Lowest level of a polyomino of 17 squares with attractive walls

A · · · ·
B C D E ·
F G H I J
K L M N ·
O P Q · ·

In the union of these 17 unit squares, a particle has the energy ∫|∇ψ|² + ∮αψ², so that ∂ψ/∂n + αψ = 0 on the boundary. Here α = −1 on every wall. Bound the lowest eigenvalue λ, in the continuum. How does λ respond to a change of one wall?

Bounds are rounded outwards (lower ones down, upper ones up). Gaps come from the printed bounds.

A constant ψ gives λ ≤ (−1×20)/17 = −20/17. Along a straight run of squares, the energy per unit probability is at least the lowest level of an interval with the same length and end coefficients.

direction | runs | length | α at the ends | level ≥
along x | A | 1 | −1, −1 | −2.383
along x | BCDE, KLMN | 4 | −1, −1 | −1.067
along x | FGHIJ | 5 | −1, −1 | −1.026
along x | OPQ | 3 | −1, −1 | −1.170
along y | ABFKO | 5 | −1, −1 | −1.026
along y | CGLP, DHMQ | 4 | −1, −1 | −1.067
along y | EIN | 3 | −1, −1 | −1.170
along y | J | 1 | −1, −1 | −2.383

No square's two runs are cheaper than A's, so slicing gives λ ≥ −3.409.

From above, try a piecewise bilinear ψ with these corner values:

19 19  ·  ·  ·  ·
 7  4  1  0  0  ·
 2  1  0  0  0  0
 0  0  0  0  0  0
 0  0  0  0  0  ·
 0  0  0  0  ·  ·

Summed over A to Q, ∫|∇ψ|² = (1116 + 124 + 52 + 4 + 0 + 16 + 4 + 0 + 0 + 0 + 0 + 0 + 0 + 0 + 0 + 0 + 0)/6 = 658/3 and ∫ψ² = (5958 + 502 + 106 + 4 + 0 + 28 + 4 + 0 + 0 + 0 + 0 + 0 + 0 + 0 + 0 + 0 + 0)/36 = 3301/18. The integral of ψ² is 724 where α = −1. So λ ≤ −9084/3301 ≤ −2.751.

Hersch's method gives each shared edge its own number p, and adds p∫ψ² over that edge to the energy on one side and −p∫ψ² on the other, which changes nothing in total. Each square then separates into intervals with these Robin coefficients at their ends (α at walls), and λ is at least the lowest square's level. The table gives each interval's two coefficients and its ground state, with rounded constants and coordinates measured within the square, and adds up the exact levels, each rounded down.

square | x ends: ground state | y ends: ground state | level ≥
A | (−1, −1): cosh(1.54x − 0.77) | (1.5, −1): sinh(0.929y + 0.72) | −2.383 − 0.864 = −3.247
B | (−1, 1.5): sinh(0.929(1−x) + 0.72) | (1.5, −1.5): exp(1.5y) | −0.864 − 2.250 = −3.114
C | (−1.5, 1.4): cosh(1.51(1−x) + 1.7) | (1.4, −1): sinh(0.942y + 0.82) | −2.267 − 0.889 = −3.156
D | (−1.4, 0.7): cosh(1.45(1−x) + 0.52) | (1, −1): exp(y) | −2.116 − 1.000 = −3.116
E | (−0.7, −1): cosh(1.42x − 0.54) | (0.5, −1): cosh(1.09y + 0.50) | −2.012 − 1.184 = −3.196
F | (−1, 1.1): sinh(0.985(1−x) + 1.4) | (1.4, −1.5): cosh(1.51y + 1.7) | −0.970 − 2.267 = −3.237
G | (−1.1, 1.4): sinh(1.07(1−x) + 1.0) | (1.4, −1.4): exp(1.4y) | −1.135 − 1.960 = −3.095
H | (−1.4, 0.6): cosh(1.46(1−x) + 0.44) | (1.1, −1): sinh(0.985y + 1.4) | −2.144 − 0.970 = −3.114
I | (−0.6, −1.5): cosh(1.72x − 0.37) | (0.7, −0.5): sinh(0.375y + 0.60) | −2.945 − 0.141 = −3.086
J | (1.5, −1): sinh(0.929x + 0.72) | (−1, −1): cosh(1.54y − 0.77) | −0.864 − 2.383 = −3.247
K | (−1, 1): exp(−x) | (0.8, −1.4): cosh(1.45y + 0.62) | −1.000 − 2.090 = −3.090
L | (−1, 0.9): cosh(1.02(1−x) + 1.4) | (0.8, −1.4): cosh(1.45y + 0.62) | −1.033 − 2.090 = −3.123
M | (−0.9, −0.4): cosh(1.25(1−x) − 0.33) | (0.1, −1.1): cosh(1.26y + 0.079) | −1.552 − 1.592 = −3.144
N | (0.4, −1): cosh(1.11x + 0.38) | (−1, −0.7): cosh(1.42(1−y) − 0.54) | −1.228 − 2.012 = −3.240
O | (−1, 0.9): cosh(1.02(1−x) + 1.4) | (−1, −0.8): cosh(1.46(1−y) − 0.62) | −1.033 − 2.125 = −3.158
P | (−0.9, 0.4): cosh(1.01(1−x) + 0.42) | (−1, −0.8): cosh(1.46(1−y) − 0.62) | −1.020 − 2.125 = −3.145
Q | (−0.4, −1): cosh(1.31x − 0.31) | (−1, −0.1): cosh(1.23(1−y) − 0.082) | −1.726 − 1.503 = −3.229

Hence λ ≥ −3.247, set by A and J. Subdividing tightens this. Each row below uses the optimal p on its grid for the lower bound, and Rayleigh–Ritz with piecewise biquadratic functions for the upper one. Graded parts grow as 1:3:5:… from both ends.

parts per side | numbers p | functions | lower | upper | gap/(−upper) | time
1 | 24 | 89 | −3.237 | −3.183 | 1.7% | 10 ms
2 equal | 116 | 313 | −3.213 | −3.192 | 0.66% | 20 ms
4 graded | 504 | 1169 | −3.2012 | −3.1957 | 0.17% | 70 ms
8 graded | 2096 | 4513 | −3.1978 | −3.1963 | 0.047% | 0.2 s
16 graded | 8544 | 17729 | −3.19683 | −3.19646 | 0.012% | 1.1 s

With a single wall changed, the same two methods give these enclosures of λ, for seven of the twelve walls.

wall | α | lower | upper
left of ABFKO | −1 → 0 | −3.090 | −3.088
right of Q | −1 → 0 | −3.198 | −3.196
bottom of J | −1 → 0 | −3.198 | −3.196
right of N | −1 → 0 | −3.198 | −3.196
top of CDE | −1 → 0 | −3.178 | −3.176
right of E | −1 → 0 | −3.198 | −3.196
right of J | −1 → 0 | −3.198 | −3.196